Completing the square for a three-term power-law potential in two dimensions

(a) A particle in two dimensions has H = −∇² + V with V = r⁴/4 + 2r² − 6/r (ħ²/2m = 1). E₀ is its lowest energy with angular momentum ℓ = 2. Bound E₀ from below by factorizing H, and from above by a trial state.
(b) As in (a), with V = r⁴/2 + 2r² − 6/r.
(c) As in (a), with V = 9r⁴ + 2r² − 6/r.

Bounds are rounded outwards (lower ones down, upper ones up). Gaps, and the percentages by which bounds miss, come from the rounded numbers as printed.

(a) Writing ψ = r²e^(2iθ)f(r) makes f a radial function in 6 dimensions, with ∇²f = f″ + 5f′/r and weight r⁵.

For real W(r), integrating ‖f′ + Wf‖² by parts gives H = A†A + U, with A = d/dr + W and U = V + div W − W², where div W = W′ + 5W/r (it is enough to treat f that vanish near r = 0). As A†A ≥ 0, E₀ ≥ inf U, and a number lies under U if the difference can be written with no negative term.

With W = a, U = r⁴/4 + 2r² − a² + (5a − 6)/r, and inf U is largest near a = 2.38. For W = 5/2,
  div W = 25/(2r) and W² = 25/4
  U = r⁴/4 + 2r² − 25/4 + 13/(2r)
  r(U − 12/5) = r⁵/4 + 2r³ − 173r/20 + 13/2 = r(r − 1)²(r²/4 + r/2 + 11/4) + 5(r − 57/50)² + 1/500 ≥ 0
so E₀ ≥ 12/5 = 2.4.

With W = br + a/r, U = r⁴/4 + (2 − b²)r² + 6b − 2ab − 6/r + (4a − a²)/r², and inf U is largest near a = 0.508 and b = 1.92. For W = 19r/10 + 21/(40r),
  div W = 57/5 + 21/(10r²) and W² = 361r²/100 + 399/200 + 441/(1600r²)
  U = r⁴/4 − 161r²/100 + 1881/200 − 6/r + 2919/(1600r²)
  r²(U − 2443/640) = r⁶/4 − 161r⁴/100 + 17881r²/3200 − 6r + 2919/1600 = (r − 3/4)²[r(r − 3/2)²(r/4 + 9/8) + (2599/1600)(r − 7239/5198)² + 30941/415840] + (213/5120)(r − 1/2)² ≥ 0
so E₀ ≥ 2443/640 > 3.817.

Upper bound. The mean energy of any trial state is at least E₀. The state f = e^(−a²r²/2) has ⟨rⁿ⁺²⟩/⟨rⁿ⟩ = (n + 6)/(2a²) and ⟨r⟩ = 15√π/(16a), and kinetic energy 3a². So ⟨H⟩ = 3a² + 3/a⁴ + 6/a² − 9√π·a/4, which has a minimum near a = 1.51, and a = 3/2 gives E₀ ≤ 27/4 + 16/27 + 8/3 − 27√π/8 < 4.028.

So 3.817 ≤ E₀ ≤ 4.028, a gap of 3.1% of the kinetic energy (6.91). Numerically (uncertified) E₀ ≈ 3.9700. On the same scale the lower bounds 2.400 and 3.817 miss it by 23% and 2.2%, and the upper by 0.84%. In the numerical state, and for the last W, ⟨A†A⟩ makes up 9% of E₀ − 2443/640 and ⟨U − 2443/640⟩ the other 91%.

(b) With W = a, U = r⁴/2 + 2r² − a² + (5a − 6)/r, and inf U is largest near a = 2.46. For W = 5/2,
  div W = 25/(2r) and W² = 25/4
  U = r⁴/2 + 2r² − 25/4 + 13/(2r)
  r(U − 21/8) = r⁵/2 + 2r³ − 71r/8 + 13/2 = r(r − 1)²(r²/2 + r + 7/2) + 6(r − 33/32)² + 61/512 ≥ 0
so E₀ ≥ 21/8 > 2.62.

Upper bound. The state f = e^(−a²r²/2) has ⟨rⁿ⁺²⟩/⟨rⁿ⟩ = (n + 6)/(2a²) and ⟨r⟩ = 15√π/(16a), and kinetic energy 3a². So ⟨H⟩ = 3a² + 6/a⁴ + 6/a² − 9√π·a/4, which has a minimum near a = 1.58, and a = 8/5 gives E₀ ≤ 192/25 + 1875/2048 + 75/32 − 18√π/5 < 4.56.

So 2.62 ≤ E₀ ≤ 4.56, a gap of 26% of the kinetic energy (7.57). Numerically (uncertified) E₀ ≈ 4.509. On the same scale the lower bound misses it by 25%, and the upper by 0.67%. In the numerical state, ⟨A†A⟩ makes up 22% of E₀ − 21/8 and ⟨U − 21/8⟩ the other 78%.

(c) With W = a, U = 9r⁴ + 2r² − a² + (5a − 6)/r, and inf U is largest near a = 3.31. For W = 3,
  div W = 15/r and W² = 9
  U = 9r⁴ + 2r² − 9 + 9/r
  r(U − 20/3) = 9r⁵ + 2r³ − 47r/3 + 9 = r(r − 2/3)²(9r² + 12r + 14) + (40/3)(r − 197/240)² + 71/4320 ≥ 0
so E₀ ≥ 20/3 > 6.666.

With W = br² + a, U = (9 − b²)r⁴ + (2 − 2ab)r² + 7br − a² + (5a − 6)/r, and inf U is largest near a = 1.97 and b = 2.88. For W = 43r²/15 + 2,
  div W = 301r/15 + 10/r and W² = 1849r⁴/225 + 172r²/15 + 4
  U = 176r⁴/225 − 142r²/15 + 301r/15 − 4 + 4/r
  r(U − 271/24) = 176r⁵/225 − 142r³/15 + 301r²/15 − 367r/24 + 4 = (r − 3/4)²[(r − 3/2)²(176r/225 + 63/25) + (r − 88/75)² + 219/10000] + (17/144)(r − 9/20)² ≥ 0
so E₀ ≥ 271/24 > 11.291.

Upper bound. The state f = e^(−a²r²/2) has ⟨rⁿ⁺²⟩/⟨rⁿ⟩ = (n + 6)/(2a²) and ⟨r⟩ = 15√π/(16a), and kinetic energy 3a². So ⟨H⟩ = 3a² + 108/a⁴ + 6/a² − 9√π·a/4, which has a minimum near a = 2.21, and a = 11/5 gives E₀ ≤ 363/25 + 67500/14641 + 150/121 − 99√π/20 < 11.597.

So 11.291 ≤ E₀ ≤ 11.597, a gap of 2.1% of the kinetic energy (14.7). Numerically (uncertified) E₀ ≈ 11.5672. On the same scale the lower bounds 6.666 and 11.291 miss it by 33% and 1.9%, and the upper by 0.20%. In the numerical state, and for the last W, ⟨A†A⟩ makes up 4% of E₀ − 271/24 and ⟨U − 271/24⟩ the other 96%.